Stretching zero-point energy of propioloyl bromide

Consider the 5 bonds of propioloyl bromide (SMILES C#CC(=O)Br), leaving out all other motion: 1 is C–C (1.436 Å, a = 1.92 Å⁻¹); 2 is C–C (1.212 Å, a = 1.89 Å⁻¹); 3 is C–O (1.188 Å, a = 2.28 Å⁻¹); 4 is C–Br (1.975 Å, a = 1.59 Å⁻¹); 5 is C–H (1.075 Å, a = 1.87 Å⁻¹). With Δrᵢ a bond's extension and aᵢ its Morse parameter, let xᵢ = aᵢΔrᵢ ∈ ℝ, pᵢ = −i∂/∂xᵢ and yᵢ = 1 − exp(−xᵢ). Wilson's kinetic matrix and B3LYP/def2-SVP force constants, rounded and without couplings under 0.4%, give symmetric matrices g and f. In cm⁻¹, H = p·gp + y·fy, with

p·gp = 10.36p₁² + 10.04p₂² + 12.78p₃² + 4.092p₄² + 63.4p₅² − 10.19p₁p₂ − 7.468p₁p₃ − 3.097p₁p₄ − 9.93p₂p₅ − 5.314p₃p₄,
y·fy = 38990y₁² + 119700y₂² + 71240y₃² + 21170y₄² + 45980y₅² + 3412y₁y₂ + 11180y₁y₃ + 7126y₁y₄ − 1665y₂y₃ − 1581y₂y₅ + 12410y₃y₄.

Bound its lowest eigenvalue E. All claims are about this model, not about experiment.

Bounds, including any figure marked "at least", are rounded outwards (lower ones down, upper ones up); within lower bounds, ε and d·η/2 are rounded up. The percentages below come from the printed numbers.

Uncoupled, each bond would be a Morse oscillator with energy √(gᵢᵢfᵢᵢ) − gᵢᵢ/4, in all 632.970 + 1093.751 + 950.979 + 293.303 + 1691.526 = 4662.529. Since |2gᵢⱼpᵢpⱼ| ≤ ε(gᵢᵢpᵢ² + gⱼⱼpⱼ²) for ε = |gᵢⱼ|/√(gᵢᵢgⱼⱼ), and likewise for f, paying for the cross terms leaves the shares (−0.063, 0.303, 0.307, 0.394, 0.803) of the gᵢᵢ and (0.743, 0.954, 0.723, 0.715, 0.989) of the fᵢᵢ. With a share that is negative, this way of separating the bonds gives no useful bound.

Completing a square with any vector field F(x) gives p·gp ≥ div F − F·g⁻¹F. Take F = N(y − η) for a matrix N with diagonal d, so that div F = Σdᵢ(1 − yᵢ), and put η = f⁻¹d/2. What remains is a quadratic form, and

E ≥ tr N − d·η/2 whenever f − Nᵀg⁻¹N ⪰ 0.

For N = diag(228.8, 575.9, 592.5, 139.3, 1517.8) that matrix has the pivots 28600, 62000, 19900, 12200, 5.91, and E ≥ 3054.3 − 14.80. The choice N = √(gf) makes the matrix vanish. Its trace is half the sum of the harmonic frequencies 472.2, 964.3, 1894.7, 2219.9, 3467.0, which before their rounding is at least 4509.01. It has d = (561.56, 1064.87, 929.96, 250.07, 1702.55) and η = (0.00587, 0.00453, 0.00584, 0.00321, 0.0186), whose unrounded values give d·η/2 ≤ 23.01.

From above, take the product of exp(−bᵢ(1 − mᵢ)xᵢ + bᵢyᵢ), with b = (61.35, 109.2, 74.66, 71.93, 26.93) and means ⟨y⟩ = m = (0.00673, 0.00465, 0.00587, 0.0041, 0.0186). Its energy is 2319.93 (kinetic) + 2319.82 (variances) + 23.93 (m·fm). Ritz's method multiplies it by polynomials in y. Each distance below is to the best opposite bound, 4486.00 or 4486.48, relative to the anharmonic correction 23.01.

method | bound | distance | time
N diagonal | ≥ 3039.50 | 6290% | 20 ms
N on bonds that meet (15 entries) | ≥ 4437.2 | 214% | 30 ms
N full (25 entries) | ≥ 4486.00 | 2.1% | 20 ms
degree 0 (1 function) | ≤ 4663.7 | 772% | 40 ms
degree 2 (21 functions) | ≤ 4511.0 | 109% | 40 ms
degree 4 (126 functions) | ≤ 4490.6 | 20% | 40 ms
degree 6 (462 functions) | ≤ 4487.3 | 5.6% | 50 ms
degree 8 (1287 functions) | ≤ 4486.62 | 2.7% | 90 ms
degree 12 (6188 functions) | ≤ 4486.48 | 2.1% | 300 ms

So 4486.00 ≤ E ≤ 4486.48 for propioloyl bromide, and the uncoupled value is too high by at least 170.

Forcing some entries of N to zero, and maximizing its trace again, shows what the 5 kinds of pair with the largest |NᵢⱼNⱼᵢ| are worth; the loss is the fall in the lower bound. Couplings are relative to the geometric mean of the diagonal, and the correlation of the y's is the Ritz state's.

pairs | bonds | in g | in f | correlation | loss
(1,2) | C–C, C–C | −0.500 | 0.025 | −0.282 | 400
(2,5) | C–C, C–H | −0.197 | −0.011 | −0.094 | 250
(1,3) | C–C, C–O | −0.325 | 0.106 | −0.216 | 170
(1,4) | C–C, C–Br | −0.238 | 0.124 | −0.214 | 100
(3,4) | C–O, C–Br | −0.367 | 0.160 | −0.234 | 150

For other masses, recalculate the full N, and the Ritz value at degree 12 with b and m adapted to the new g. A deuteron on bond 5 makes g₅₅ = 34.18 and 4029.44 ≤ E ≤ 4029.94.

Gaps and ratios use the printed bounds unless stated. Intermediate decimals and uncertified values are each rounded from full precision. The final lower bound is that of the full N, kept to eight decimals.